A ladder of bounds on the lowest ¹Σ⁺, ³Σ⁺ and ³Π levels of LiH₂³⁺ (line with spacings R and 2R, R = 1.25 bohr)

Two electrons move in the continuum around fixed nuclei: H(1), Li and H(2) lie on a line in that order, with spacings R and 2R, where R = 1.25. In atomic units Ĥ = h₁ + h₂ + 1/r₁₂, with h = −∇²/2 − 1/r_H(1) − 3/r_Li − 1/r_H(2). Energies omit the nuclear repulsion, 3/1.25 + 3/2.5 + 1/3.75 ≈ 3.867. The point group is C∞v, of whose rotations about the z axis only multiples of 45° are used to sort the states. In each of the sectors ¹Σ⁺ (totally symmetric), ³Σ⁺ and ³Π (transforming like x), the levels are E₀ ≤ E₁ ≤ …, with each multiplet counted once. Enclose E₀.

Bounds are rounded outwards (lower ones and ρ down, upper ones up). Percentage gaps come from the printed numbers.

The simplest bound unites the centres. With the hydrogen-like g_A = −∇²/2 − 5/r_A, h = (1/5)g_H(1) + (3/5)g_Li + (1/5)g_H(2), so dropping the repulsion and filling each g's shells gives at least −25 for singlets (1s²) and −15.625 for triplets (1s 2s). The states of h below −0.62 are counted by the eigenvalues above 1 of its Birman–Schwinger kernel. Expanding that in 1950 Sturmians, with a bound on the rest, shows that eigenvalue number 31 is at most 0.953, so there are only 30: 10×σ + 6×π + 3×δ + φ. Gaussian orbitals |i⟩ approximate those, and 6×σ + 3×π + δ more allow for correlation. Bounds on their residuals prove h ≥ Σ eᵢ|i⟩⟨i| − 0.62(1 − P), where P projects on all 44. These are the main ones used below, with their radius about the centre of charge, their mean inverse distance from each kind of centre (which shows where they sit) and their e:

orbital | √⟨r²⟩ | ⟨1/r_H(1)⟩ | ⟨1/r_Li⟩ | ⟨1/r_H(2)⟩ | e
1σ | 0.642 | 0.82 | 2.99 | 0.40 | −5.709
2σ | 1.64 | 1.38 | 0.92 | 0.33 | −2.576
3σ | 1.93 | 0.44 | 0.74 | 0.77 | −2.153
1π | 1.60 | 0.63 | 0.85 | 0.36 | −2.077
4σ | 2.4 | 0.43 | 0.56 | 0.82 | −1.572
2π | 2.6 | 0.44 | 0.46 | 0.43 | −1.269
5σ | 2.9 | 0.51 | 0.51 | 0.36 | −1.212
3π | 3.4 | 0.37 | 0.44 | 0.27 | −1.079
4π | 3.7 | 0.33 | 0.32 | 0.35 | −0.819

¹Σ⁺ has 16·17/2 (σ⊗σ) + 9·10/2 (π⊗π) + 4·5/2 (δ⊗δ) + 1·2/2 (φ⊗φ) = 192 configurations. ³Σ⁺ has 16·15/2 (σ⊗σ) + 9·8/2 (π⊗π) + 4·3/2 (δ⊗δ) = 162 configurations. ³Π has 16·9 (σ⊗π) + 9·4 (π⊗δ) + 4·1 (δ⊗φ) = 184 configurations. Without repulsion a configuration has its bare energy, the sum of its e. A state with an electron outside P is only known to lie above −5.709 − 0.62 = −6.329, a ceiling on every bound from these orbitals. Bazley's projection restores part of the repulsion: by Cauchy–Schwarz, 1/r₁₂ is at least the operator that is (Q r₁₂ Q)⁻¹ on a set Q of configurations and 0 elsewhere, so that replacement lowers every level.

Alone in Q, a configuration is lifted by 1/⟨r₁₂⟩, which is less than its true ⟨1/r₁₂⟩, while the others stay at their bare energies. The lowest few are:

sector | configuration | bare | ⟨r₁₂⟩ | bare + 1/⟨r₁₂⟩ | ⟨1/r₁₂⟩
¹Σ⁺ | (1σ)² | −5.709 − 5.709 = −11.418 | 0.7310 | −10.05 | 1.87
¹Σ⁺ | 1σ 2σ | −5.709 − 2.576 = −8.285 | 1.405 | −7.57 | 0.943
¹Σ⁺ | 1σ 3σ | −5.709 − 2.153 = −7.862 | 1.989 | −7.36 | 0.695
¹Σ⁺ | 1σ 4σ | −5.709 − 1.572 = −7.281 | 2.399 | −6.86 | 0.550
³Σ⁺ | 1σ 2σ | −5.709 − 2.576 = −8.285 | 1.530 | −7.63 | 0.763
³Σ⁺ | 1σ 3σ | −5.709 − 2.153 = −7.862 | 2.021 | −7.37 | 0.579
³Σ⁺ | 1σ 4σ | −5.709 − 1.572 = −7.281 | 2.417 | −6.87 | 0.498
³Σ⁺ | 1σ 5σ | −5.709 − 1.212 = −6.921 | 2.716 | −6.55 | 0.477
³Π | 1σ 1π | −5.709 − 2.077 = −7.786 | 1.588 | −7.16 | 0.752
³Π | 1σ 2π | −5.709 − 1.269 = −6.978 | 2.556 | −6.59 | 0.455
³Π | 1σ 3π | −5.709 − 1.079 = −6.788 | 3.184 | −6.47 | 0.409
³Π | 1σ 4π | −5.709 − 0.819 = −6.528 | 3.640 | −6.25 | 0.317

With Q made of all configurations of the lowest orbitals (21 s in all), each sector's first two levels are bounded as follows:

orbitals | size of Q in ¹Σ⁺ | E₀ ≥ | E₁ ≥ | size of Q in ³Σ⁺ | E₀ ≥ | E₁ ≥ | size of Q in ³Π | E₀ ≥ | E₁ ≥
1 | 1 | −10.050 | −8.285 | 0 | −8.285 | −7.862 | 0 | −7.786 | −6.978
2 | 3 | −10.035 | −7.862 | 1 | −7.862 | −7.632 | 0 | −7.786 | −6.978
3 | 6 | −10.007 | −7.558 | 3 | −7.627 | −7.366 | 0 | −7.786 | −6.978
5 | 7 | −10.003 | −7.558 | 3 | −7.627 | −7.366 | 3 | −7.153 | −6.978
8 | 13 | −9.993 | −7.551 | 7 | −7.623 | −7.363 | 8 | −7.150 | −6.788
12 | 25 | −9.982 | −7.531 | 16 | −7.607 | −7.350 | 14 | −7.148 | −6.788
18 | 47 | −9.977 | −7.529 | 34 | −7.606 | −7.350 | 36 | −7.132 | −6.584
30 | 83 | −9.971 | −7.523 | 63 | −7.602 | −7.346 | 81 | −7.127 | −6.577
37 | 134 | −9.944 | −7.511 | 109 | −7.596 | −7.340 | 131 | −7.115 | −6.569
44 | 192 | −9.813 | −7.469 | 162 | −7.568 | −7.329 | 184 | −7.097 | −6.566

For a normalized ψ of K symmetrized correlated Gaussians, λ = ⟨Ĥ⟩ is an upper bound and r = (Ĥ − λ)ψ is the residual. If λ < ρ ≤ E₁, then (Ĥ − E₀)(Ĥ − ρ) ≥ 0, which gives Temple's E₀ ≥ λ − ‖r‖²/(ρ − λ). Even with half its kinetic energy, h is certified to stay above −11. So with T the electrons' kinetic energy and any s > 0, Ĥ + c ≥ (T + s)/2 for c = 22 + s/2. Dividing the product by Ĥ + c discounts the residual's short wavelengths, and gives the weighted bound E₀ ≥ λ − μ(ρ + c)/(ρ − λ) for a certified μ ≥ 2⟨r|(T + s)⁻¹|r⟩. Both norms are rounded up far enough to cover the rounding of λ.

¹Σ⁺ has ρ = −7.469, s = 5 and c = 24.5:

K | λ | ‖r‖² | μ | Temple's bound | weighted bound | seconds
4 | −9.641 | 23.0 | 0.118 | −20.3 | −10.567 | 0.07
8 | −9.687 | 13.0 | 0.0286 | −15.55 | −9.907 | 0.1
16 | −9.6980 | 6.25 | 0.00593 | −12.51 | −9.7434 | 0.3
32 | −9.70051 | 2.74 | 0.000660 | −10.93 | −9.70555 | 0.7
64 | −9.700754 | 1.16 | 6.25×10⁻⁵ | −10.221 | −9.701231 | 2.3
128 | −9.7007763 | 0.424 | 4.47×10⁻⁶ | −9.891 | −9.7008105 | 7.5
256 | −9.70077778 | 0.300 | 5.71×10⁻⁷ | −9.836 | −9.70078214 | 27

In the last row ρ − λ = 2.23177778, so the weighted bound subtracts 5.71×10⁻⁷·17.031/2.23177778 ≤ 0.00000436.

³Σ⁺ has ρ = −7.329, s = 5 and c = 24.5:

K | λ | ‖r‖² | μ | Temple's bound | weighted bound | seconds
4 | −7.409 | 18.2 | 0.143 | −235.0 | −38.103 | 0.09
8 | −7.507 | 13.6 | 0.0714 | −84.0 | −14.395 | 0.2
16 | −7.545 | 7.81 | 0.0200 | −43.8 | −9.135 | 0.4
32 | −7.556 | 4.75 | 0.00445 | −28.5 | −7.893 | 0.9
64 | −7.5578 | 1.63 | 0.000480 | −14.69 | −7.5939 | 2.6
128 | −7.55807 | 0.646 | 4.47×10⁻⁵ | −10.38 | −7.56143 | 7.8
256 | −7.558093 | 0.380 | 7.02×10⁻⁶ | −9.22 | −7.558620 | 28

In the last row ρ − λ = 0.229093, so the weighted bound subtracts 7.02×10⁻⁶·17.171/0.229093 ≤ 0.000527.

³Π has ρ = −6.566, s = 5 and c = 24.5 (its Gaussians also reach ³Φ, which Bazley's bound puts above −6.329):

K | λ | ‖r‖² | μ | Temple's bound | weighted bound | seconds
4 | −7.033 | 16.2 | 0.0916 | −41.8 | −10.551 | 0.1
8 | −7.071 | 9.67 | 0.0220 | −26.3 | −7.853 | 0.2
16 | −7.085 | 5.55 | 0.00633 | −17.8 | −7.304 | 0.5
32 | −7.0879 | 2.73 | 0.00103 | −12.32 | −7.1233 | 1.3
64 | −7.08831 | 1.06 | 0.000208 | −9.12 | −7.09546 | 3.5
128 | −7.08835 | 0.936 | 0.000111 | −8.89 | −7.09217 | 7.1
256 | −7.08838 | 0.706 | 4.83×10⁻⁵ | −8.44 | −7.09004 | 22

In the last row ρ − λ = 0.52238, so the weighted bound subtracts 4.83×10⁻⁵·17.934/0.52238 ≤ 0.00166.

Here are the lower bounds together. In brackets is each one's gap to the best upper bound, relative to the ionization energy (the ion's ground energy, from a separate trial function, less this level's upper bound: −5.708 + 9.700 = 3.992 for ¹Σ⁺, −5.708 + 7.558 = 1.850 for ³Σ⁺, −5.708 + 7.088 = 1.380 for ³Π).

method | ¹Σ⁺ | ³Σ⁺ | ³Π
united centres | −25 (383%) | −15.625 (436%) | −15.625 (619%)
bare | −11.418 (43%) | −8.285 (39%) | −7.786 (51%)
Bazley, one configuration | −10.050 (8.7%) | −7.862 (16%) | −7.157 (5.0%)
Bazley, 44 orbitals | −9.813 (2.8%) | −7.568 (0.54%) | −7.097 (0.62%)
Temple | −9.836 (3.4%) | −9.22 (90%) | −8.44 (98%)
weighted | −9.70078214 (0.00011%) | −7.558620 (0.028%) | −7.09004 (0.12%)
E₀ ∈ | [−9.70078214, −9.70077778] | [−7.558620, −7.558093] | [−7.09004, −7.08838]

³Σ⁺ − ¹Σ⁺ is in [2.14215778, 2.14268914], and the first row whose bound on ³Σ⁺ proves that order is "bare". ³Π − ¹Σ⁺ is in [2.61073778, 2.61240214], and the first row whose bound on ³Π proves that order is "bare". Adding at least 3.866 for the centres puts ¹Σ⁺ above −5.835, at least 1.387 above separated ground-state Li⁺ + H⁺ + H⁺ (at most −(3 − 5/16)² ≤ −7.222, by a screened 1s² trial function). Adding at least 3.866 for the centres puts ³Σ⁺ above −3.693, at least 1.307 above separated ground-state Li²⁺ + H + H⁺ (−9/2 − 1/2 = −5). The lowest triplet is ³Σ⁺, as the same methods give ³Π ≥ −7.09004, ³Δ ≥ −6.453 and at least −6.329 in every other sector. The last trial functions have these means, which are not bounds (Σ runs over the electrons, and equivalent centres are averaged):

state | kinetic energy | r₁₂ | 1/r₁₂ | Σ1/r_H(1) | Σ1/r_Li | Σ1/r_H(2)
¹Σ⁺ | 7.276 | 0.863 | 1.563 | 1.675 | 5.359 | 0.788
³Σ⁺ | 5.886 | 1.71 | 0.684 | 2.089 | 3.763 | 0.751
³Π | 5.379 | 1.88 | 0.637 | 1.387 | 3.656 | 0.749